Driven two-photon Jaynes–Cummings model: lowest level of a sector

A doublet (σz = ±1, σ₊ = σ₋† = |↑⟩⟨↓|) couples to an untruncated oscillator a. In units of a's quantum,
H = a†a + 2.5σz + 0.1(a²σ₊ + a†²σ₋) + 0.25(σ₊ + σ₋).
Enclose the lowest energy E among the states that H connects to |0,↓⟩ (no quanta).

Bounds and percentage ranges, which may include a small safety margin, are rounded outwards (lower ends down, upper ends up). Gaps, misses and percentage errors come from the printed numbers.

a²σ₊ annihilates |0,↓⟩, and σ₊ and a†²σ₋ alternately generate |0,↓⟩, |0,↑⟩, |2,↓⟩, |2,↑⟩, |4,↓⟩, …. In this chain d(n) = ⟨n|H|n⟩ and β(n) = ⟨n−1|H|n⟩², counting sites from 0.
|2j,↓⟩: d(2j) = 2j − 2.5, β(2j) = 0.01(2j)(2j−1).
|2j,↑⟩: d(2j+1) = 2j + 2.5, β(2j+1) = 0.0625.
Thus d = −2.5, 2.5, −0.5, 4.5, 1.5, 6.5, 3.5, 8.5, … and β = 0, 0.0625, 0.02, 0.0625, 0.12, 0.0625, 0.3, 0.0625, ….

For any weight q > 0, a link can lower the energy by at most qψ(n)² + (β/q)ψ(n−1)², by a completed square. So H ≥ diag R, with R(n) = d(n) − q(n) − β(n+1)/q(n+1) and q(0) = 0. The weights q(2j) = 2j and q(2j+1) = 5 give
R(2j) = 2j − 2.5 − 2j − 0.0125 = −2.5125,
R(2j+1) = 2j + 2.5 − 5 − 0.01(2j+1) = 1.98j − 2.51.
So R = −2.5125, −2.51, −2.5125, −0.53, −2.5125, … and E ≥ R(0) = −2.5125.

Now keep sites 0 to 3 exact. For the tail, q(2j) = 0.8(2j) and q(2j+1) = 2.5 give
R(2j) = 2j − 2.5 − 0.8(2j) − 0.025 = 0.4j − 2.525,
R(2j+1) = 2j + 2.5 − 2.5 − 0.0125(2j+1) = 1.975j − 0.0125.
Beyond site 3, R(n) ≥ R(4) = −1.725 ≥ x = −2.5126, so there the pivots of H − x, eliminated inwards by p(n) = d(n) − x − β(n+1)/p(n+1), are at least q(n). From q(4) = 3.2, rounding down:
p(3): 7.0126 − 0.12/3.2 → 6.9751
p(2): 2.0126 − 0.0625/6.9751 → 2.0036
p(1): 5.0126 − 0.02/2.0036 → 5.0026
p(0): 0.0126 − 0.0625/5.0026 → 0.0001
All are positive, so E ≥ −2.5126. The state ψ = (20, −1) has Σψ² = 401 and Σdψ² = −1000 + 2.5 = −997.5, and the links subtract 2(20√0.0625) ≥ 10, so ⟨H⟩ ≤ (−997.5 − 10)/401 ≤ −2.5124.

The coupling lowers the level by S = d(0) − E ≈ 0.0125. Each row is a separate certificate, whose pivots keep more digits than the worked ones.
last site kept | lower (pivots) | upper (chain cut there) | gap/S | time
1 | −2.512501 | −2.512468 | 0.0026 | 3 ms
2 | −2.51249393 | −2.51249361 | 2.6e-5 | 3 ms
3 | −2.5124937248 | −2.5124937241 | 5.6e-8 | 3 ms

The bound −2.5125 misses by 0.050% of S, of which 99.74% is ⟨R⟩ − R(0) and 0.26% the dropped squares. Uncertified, ⟨a†a⟩ ≈ 2.49e-5 and ⟨σz⟩ ≈ −0.995.

Second-order perturbation theory about site 0 gives −2.5 − 0.0625/5 ≈ −2.51250000, which is too low by 0.050% of S. Fourth order adds (0.0625/5²)(0.0625/5 − 0.02/2) ≈ 0.00000625, and the sum, −2.51249375, is too low by 2.0e-4% to 2.1e-4% of S.

With the couplings scaled by λ, new round weights, and the miss and S taken from each row's upper bound:
λ | bound from the least R | E | its miss/S
0.25 | −2.503125 | [−2.500782, −2.500781] | 300%
0.5 | −2.503125000 | [−2.503124613, −2.503124607] | at most about 0.013%
1.5 | −2.5563 | [−2.5281, −2.5280] | 101%
2 | −2.550000 | [−2.549899, −2.549898] | 0.20%
3 | −2.612500 | [−2.611979, −2.611978] | 0.47%